The bottom of a frustrated band on an infinite decorated chain of four sites per cell

The operator cᵢ† puts a particle on site i. H is the sum of h over all shifts of the site numbers by multiples of 4. Enclose the lowest one-particle energy E₀ for
  (a) h = (−2c₁†c₃ + 2c₂†c₃ + c₂†c₄ + 2c₂†c₅ − 2c₃†c₇ + 2c₄†c₇ + h.c.) − c₁†c₁ + c₂†c₂ − c₄†c₄
  (b) h = (2c₁†c₃ − c₂†c₃ − c₂†c₄ − c₂†c₅ − c₃†c₇ + c₄†c₇ + h.c.) + 2c₁†c₁ + 2c₃†c₃
  (c) h = (−2c₁†c₃ + c₂†c₃ − 2c₂†c₄ − c₂†c₅ − 2c₃†c₇ − c₄†c₇ + h.c.) + 2c₄†c₄
  (d) h = (2c₁†c₃ − c₂†c₃ + 2c₂†c₄ + 2c₂†c₅ − c₃†c₇ − c₄†c₇ + h.c.)

Bounds are rounded outwards (lower ones down, upper ones up). Percentages come from the rounded numbers as printed.

(a) For amplitudes that gain a phase z = exp(ik) per cell, H becomes
  [−1, 2z⁻¹, −2, 0]
  [2z, 1, 2, 1]
  [−2, 2, −2z − 2z⁻¹, 2z⁻¹]
  [0, 1, 2z, −1]
Making every hopping negative can only lower E₀, as replacing ψ by |ψ| shows. The least ratio Hψ/ψ of any positive ψ is then a lower bound (Barta). With all hoppings negative and z = 1, (1, 1, 2, 1) goes to (−7, −6, −14, −6), so E₀ ≥ −7.

With the true signs, and x = cos k in [−1, 1], the leading minors of H + 6.4 are
  5.4
  35.96
  −159.84x + 178.944 ≥ 19.104, least at x = 1
  −798.336x + 807.8976 ≥ 9.5616, least at x = 1
The last is never negative and the others are positive, so by Sylvester's criterion E₀ ≥ −6.4. But det(H + 6.3) = −756.628x + 739.0291 is −17.5989 at x = 1, so a level lies below −6.3.

Hence −6.4 ≤ E₀ ≤ −6.3, a gap of 1.7% of the upper bound's depth below the spectrum's mean (at −1/4). Numerically (uncertified) E₀ ≈ −6.3659, so the upper bound has 66% of the slack.

(b) Now H(z) is
  [2, −z⁻¹, 2, 0]
  [−z, 0, −1, −1]
  [2, −1, 2 − z − z⁻¹, z⁻¹]
  [0, −1, z, 0]
With all hoppings negative and z = 1, (4, 5, 6, 4) goes to (−9, −14, −17, −11), so E₀ ≥ −17/6 ≥ −2.84.

With the true signs, the leading minors of H + 1.9 are
  3.9
  6.41
  −8.82x + 13.499 ≥ 4.679, least at x = 1
  −1.158x + 4.0281 ≥ 2.8701, least at x = 1
So E₀ ≥ −1.9. But det(H + 1.8) = 1.376x − 0.1344 is −1.5104 at x = −1, so a level lies below −1.8.

Hence −1.9 ≤ E₀ ≤ −1.8, a gap of 3.6% of the upper bound's depth below the spectrum's mean (at 1). Numerically E₀ ≈ −1.8240, so the lower bound has 76% of the slack.

(c) Now H(z) is
  [0, −z⁻¹, −2, 0]
  [−z, 0, 1, −2]
  [−2, 1, −2z − 2z⁻¹, −z⁻¹]
  [0, −2, −z, 2]
With all hoppings negative and z = 1, (4, 3, 8, 2) goes to (−19, −16, −45, −10), so E₀ ≥ −45/8 ≥ −5.63.

With the true signs, the leading minors of H + 5 are
  5
  24
  −92x + 95 ≥ 3, least at x = 1
  −544x + 549 ≥ 5, least at x = 1
So E₀ ≥ −5. But det(H + 4.9) = −509.476x + 497.8681 is −11.6079 at x = 1, so a level lies below −4.9.

Hence −5 ≤ E₀ ≤ −4.9, a gap of 1.9% of the upper bound's depth below the spectrum's mean (at 1/2). Numerically E₀ ≈ −4.9711, so the upper bound has 71% of the slack.

(d) Now H(z) is
  [0, 2z⁻¹, 2, 0]
  [2z, 0, −1, 2]
  [2, −1, −z − z⁻¹, −z⁻¹]
  [0, 2, −z, 0]
With all hoppings negative and z = 1, (7, 7, 9, 5) goes to (−32, −33, −44, −23), so E₀ ≥ −44/9 ≥ −4.89.

With the true signs, the leading minors of H + 4.2 are
  4.2
  13.64
  −35.28x + 36.288 ≥ 1.008, least at x = 1
  −97.776x + 100.2096 ≥ 2.4336, least at x = 1
So E₀ ≥ −4.2. But det(H + 4.1) = −88.642x + 83.2361 is −5.4059 at x = 1, so a level lies below −4.1.

Hence −4.2 ≤ E₀ ≤ −4.1, a gap of 2.4% of the upper bound's depth below the spectrum's mean (at 0). Numerically E₀ ≈ −4.1707, so the upper bound has 71% of the slack.